Ground-state phase diagram of the 4-state Potts model on the fcc lattice of corners and face centres

The infinite fcc lattice of corners and face centres consists of the integer points (x, y, z) with no odd coordinate (type A) or two (type B), with metric R² = x² + y² + z². Each site has one of 4 colours s, and H = Σ J δ(sᵢ, sⱼ), counting each pair once, with couplings labelled by symmetry class.

class | R² | example | pairs per site
1 | 2 | (0,0,0) to (1,1,0), A–B | 3
1′ | 2 | (1,1,0) to (1,0,1), B–B | 3
2 | 4 | (−1,1,0) to (1,1,0), B–B, ends share 2 class-1 neighbours | 3/2

Bound the ground-state energy per site, E₀, for all real J₁, J₁′ and J₂.

With spatial averages P = ⟨δ(sᵢ, sⱼ)⟩, the energy per site is E = 3J₁P₁ + 3J₁′P₁′ + (3/2)J₂P₂. An inequality that holds in every state of a small cluster can be averaged over all the cluster's symmetry images. That makes it a linear constraint on these moments in any configuration, periodic or not. Below, a, b, c, … are the values on a cluster's sites, in order, and brackets give the classes of their pairs.

On the right triangle a (0,0,0), b (−1,1,0), c (1,1,0) [ab, ac in class 1; bc in 2], weights −1, 1, 1 give ⟨Σ N²⟩ = 3 − 4P₁ + 2P₂ ≥ 1, or L₁ = 1 − 2P₁ + P₂ ≥ 0. Here N is the total weight of the sites of one colour, and 4 integers with a given sum have the least Σ N² when as equal as possible.
On the equilateral triangle a (0,0,0), b (1,1,0), c (1,0,1) [ab, ac in 1; bc in 1′], weights −1, 1, 1 give ⟨Σ N²⟩ = 3 − 4P₁ + 2P₁′ ≥ 1, or L₂ = 1 − 2P₁ + P₁′ ≥ 0.
On (1,−1,0), (1,1,0), (1,0,1) [ac, bc in 1′; ab in 2], weights 1, 1, −1 give ⟨Σ N²⟩ = 3 − 4P₁′ + 2P₂ ≥ 1, or L₃ = 1 − 2P₁′ + P₂ ≥ 0.
On the regular tetrahedron a (0,0,0), b (1,1,0), c (1,0,1), d (0,1,1) [ab, ac, ad in 1; bc, bd, cd in 1′], weights −1, 1, 1, 1 give ⟨Σ N²⟩ = 4 − 6P₁ + 6P₁′ ≥ 1+1, or L₄ = 1 − 3P₁ + 3P₁′ ≥ 0.
On a (1,0,−1), b (1,−1,0), c (0,0,0), d (1,1,0), e (1,0,1) [ac, bc, cd, ce in 1; ab, ad, be, de in 1′; ae, bd in 2], unit weights give ⟨Σ N²⟩ = 5 + 8P₁ + 8P₁′ + 4P₂ ≥ 4+1+1+1, or L₅ = −1 + 4P₁ + 4P₁′ + 2P₂ ≥ 0.
On the sites of L₅, weights 1, 1, −1, 1, 1 give ⟨Σ N²⟩ = 5 − 8P₁ + 8P₁′ + 4P₂ ≥ 1+1+1, or L₆ = 1 − 4P₁ + 4P₁′ + 2P₂ ≥ 0.
On the sites of L₅, weights 1, 1, −2, 1, 1 give ⟨Σ N²⟩ = 8 − 16P₁ + 8P₁′ + 4P₂ ≥ 1+1, or L₇ = 3 − 8P₁ + 4P₁′ + 2P₂ ≥ 0.
On a (1,0,−1), b (0,1,−1), c (1,−1,0), d (0,0,0), e (−1,1,0), f (1,1,0), g (0,−1,1), k (−1,0,1), l (1,0,1), m (0,1,1), with [ab] for δ(a, b), add these lines, whose means follow the arrows:
  7([ad] + [bd] + [cd] + [de] + [df] + [dg] + [dk] + [dl] + [dm]) → 63P₁
  8([ac] + [be] + [gk]) + 5([af] + [bf] + [cl] + [em] + [gl] + [km]) + 4([ab] + [cg] + [ek] + [fl] + [fm] + [lm]) → 78P₁′
  3([al] + [bm] + [cf] + [ef] + [gm] + [kl]) → 18P₂
  [ae] + [ag] + [bc] + [bk] + [ck] + [eg] − ([am] + [bl] + [cm] + [el] + [fg] + [fk]) → 0, in a further class 3′, with R² = 6
Over 4¹⁰ states the least sum is 12, so L₈ = −4 + 21P₁ + 26P₁′ + 6P₂ ≥ 0.

These, with the obvious P₁ ≥ 0, P₁′ ≥ 0, P₂ ≥ 0 and 1 − P₂ ≥ 0, enclose a polytope with 17 vertices. As E is linear, its least value at a vertex bounds E₀ from below.

vertex | k with Lₖ = 0 | P₁ | P₁′ | P₂ | E
I | 1, 2, 3 | 1 | 1 | 1 | (6J₁ + 6J₁′ + 3J₂)/2
II | 2, 4 | 2/3 | 1/3 | 1 | (4J₁ + 2J₁′ + 3J₂)/2
III | 4 | 1/3 | 0 | 1 | (2J₁ + 3J₂)/2
IV | 3 | 0 | 1 | 1 | (6J₁′ + 3J₂)/2
V | – | 0 | 0 | 1 | 3J₂/2
VI | 1, 3 | 1/2 | 1/2 | 0 | (3J₁ + 3J₁′)/2
VII | 1, 6, 7 | 1/2 | 1/4 | 0 | (6J₁ + 3J₁′)/4
VIII | 3 | 0 | 1/2 | 0 | 3J₁′/2
IX | 5 | 0 | 1/4 | 0 | 3J₁′/4
X | 8 | 0 | 0 | 2/3 | J₂
XI | 2, 4, 7 | 2/3 | 1/3 | 1/2 | (8J₁ + 4J₁′ + 3J₂)/4
XII | 4, 6, 7 | 1/2 | 1/6 | 1/6 | (6J₁ + 2J₁′ + J₂)/4
XIII | 4, 6 | 1/3 | 0 | 1/6 | (4J₁ + J₂)/4
XIV | 1, 2, 7 | 3/4 | 1/2 | 1/2 | (9J₁ + 6J₁′ + 3J₂)/4
XV | 5, 6 | 1/4 | 0 | 0 | 3J₁/4
XVI | 5, 8 | 1/9 | 0 | 5/18 | (4J₁ + 5J₂)/12
XVII | 5, 8 | 0 | 1/14 | 5/14 | (6J₁′ + 15J₂)/28

Periodic structures realize these:
I: colour 1 everywhere.
II: colour 1 at (1,1,0); otherwise colour 2, with periods (2,0,0), (0,2,0), (0,0,2) (4-site cell).
III: colour 1 at (1,0,1); colour 2 at (0,1,1); otherwise colour 3, with periods (2,0,0), (0,2,0), (0,0,2) (4-site cell).
IV: colour 1 on type A and colour 2 on type B.
V: colour 1 at (0,0,0); colour 2 at (1,1,0); colour 3 at (0,1,1); otherwise colour 4, with periods (2,0,0), (0,2,0), (0,0,2) (4-site cell).
VI: colour 1 at (1,0,1), (0,1,1), (1,1,2); otherwise colour 2, with periods (2,2,0), (2,0,2), (0,2,2) (8-site cell).
VII: colour 1 at (1,1,2); colour 2 at (1,0,1); colour 3 at (0,1,1); otherwise colour 4, with periods (2,2,0), (2,0,2), (0,2,2) (8-site cell).
VIII: colour 1 at (0,0,0), (0,0,2); colour 2 at (1,1,0), (1,0,1), (0,1,1); otherwise colour 3, with periods (2,2,0), (2,0,2), (0,2,2) (8-site cell).
IX: colour 1 at (1,0,1), (0,1,1); colour 2 at (0,0,0), (0,0,2); colour 3 at (1,1,2), (0,1,3); otherwise colour 4, with periods (2,2,0), (2,0,2), (0,2,2) (8-site cell).
X: colour 1 where 2x + z ≡ 1 mod 4; colour 2 for 0; colour 3 for 3; otherwise colour 4 (8-site cell).
XI: colour 1 at (1,0,3); colour 2 at (0,1,1); colour 3 at (1,0,−1), (0,3,1); otherwise colour 4, with periods (2,2,0), (2,−2,0), (2,0,4) (16-site cell).
XII: colour 1 at (0,1,1), (1,0,3); colour 2 at (1,0,−1), (0,3,1); colour 3 at (1,3,0), (1,1,2); otherwise colour 4, with periods (2,2,0), (2,−2,0), (2,0,4) (16-site cell).
XIII: colour 1 at (3,0,1), (0,1,1), (3,2,1), (1,3,2); colour 2 at (3,3,0), (1,0,1), (1,2,1), (0,1,3); colour 3 at (1,3,0), (2,1,1), (1,0,3), (1,2,3); otherwise colour 4, with periods (2,0,2), (0,4,0), (−2,0,4) (24-site cell).
XIV: colour 1 at (0,1,1); colour 2 at (3,3,0), (1,0,3); colour 3 at (2,1,1), (3,3,2), (1,2,3); otherwise colour 4, with periods (4,0,0), (0,4,0), (0,0,4) (32-site cell).
XV: colour 1 at (−1,1,0), (3,1,0), (1,−2,1), (1,0,1), (1,2,1), (−1,1,2), (3,1,2), (0,−1,3), (2,−1,3), (0,3,3), (2,3,3), (1,0,5); colour 2 at (1,0,−1), (1,2,−1), (0,−2,0), (−2,0,0), (0,0,0), (−1,3,0), (3,3,0), (−2,1,1), (0,1,1), (2,1,1), (−1,3,2), (3,3,2), (1,0,3), (1,2,3), (0,1,5); colour 3 at (0,1,−1), (2,1,−1), (1,−1,0), (2,0,0), (−2,2,0), (0,2,0), (1,3,0), (−1,0,1), (3,0,1), (−1,2,1), (3,2,1), (1,−1,2), (−2,0,2), (0,0,2), (1,3,2), (0,1,3), (2,1,3), (0,0,4); otherwise colour 4, with periods (4,4,0), (4,0,4), (0,4,4) (64-site cell).

No structure was found for XVI or XVII, so the bounds do not meet everywhere. At J₁ = 2, J₁′ = 2, J₂ = 1, for example, XVII and X give 27/28 ≤ E₀ ≤ 1, a gap of 0.29% of the range of the realized vertices' energies, 1 to 27/2. A realized vertex is a ground state wherever no adjacent vertex (in brackets) is lower, for example:
IX: J₁′ ≥ 0 (VIII), J₁ ≥ J₁′ (XV), J₂ ≥ J₁′ (XVII).
X: J₂ ≥ 0 (V), 4J₁ ≥ 7J₂ (XVI), 6J₁′ ≥ 13J₂ (XVII).
XI: J₂ ≥ 0 (II), J₁ + J₁′ + J₂ ≤ 0 (XII), J₁ + 2J₁′ ≥ 0 (XIV).
XII: J₁′ ≥ J₂ (VII), J₁ + J₁′ + J₂ ≥ 0 (XI), J₁ + J₁′ ≤ 0 (XIII).
XIII: J₂ ≥ 0 (III), J₁ + J₁′ ≥ 0 (XII), J₁ + J₂ ≤ 0 (XV).
XIV: J₁ + 2J₁′ + J₂ ≥ 0 (I), J₁ + J₁′ + J₂ ≤ 0 (VII), J₁ + 2J₁′ ≤ 0 (XI).
XV: J₁ + J₁′ ≥ 0 (VII), J₁′ ≥ J₁ (IX), J₁ + J₂ ≥ 0 (XIII), J₂ ≥ J₁ (XVI).

The last table starts from the box in which each moment has its own range, and admits the Lₖ by cluster size. It counts the region's vertices and those that a structure realizes. The searches whose results were kept took 1 s.

inequalities | vertices | realized | relative volume
none | 8 | 3 | 2.15
up to 3 sites | 8 | 5 | 1.07
up to 4 sites | 11 | 7 | 1.02
up to 5 sites | 15 | 14 | 1.0005
up to 10 sites | 17 | 15 | 1.0000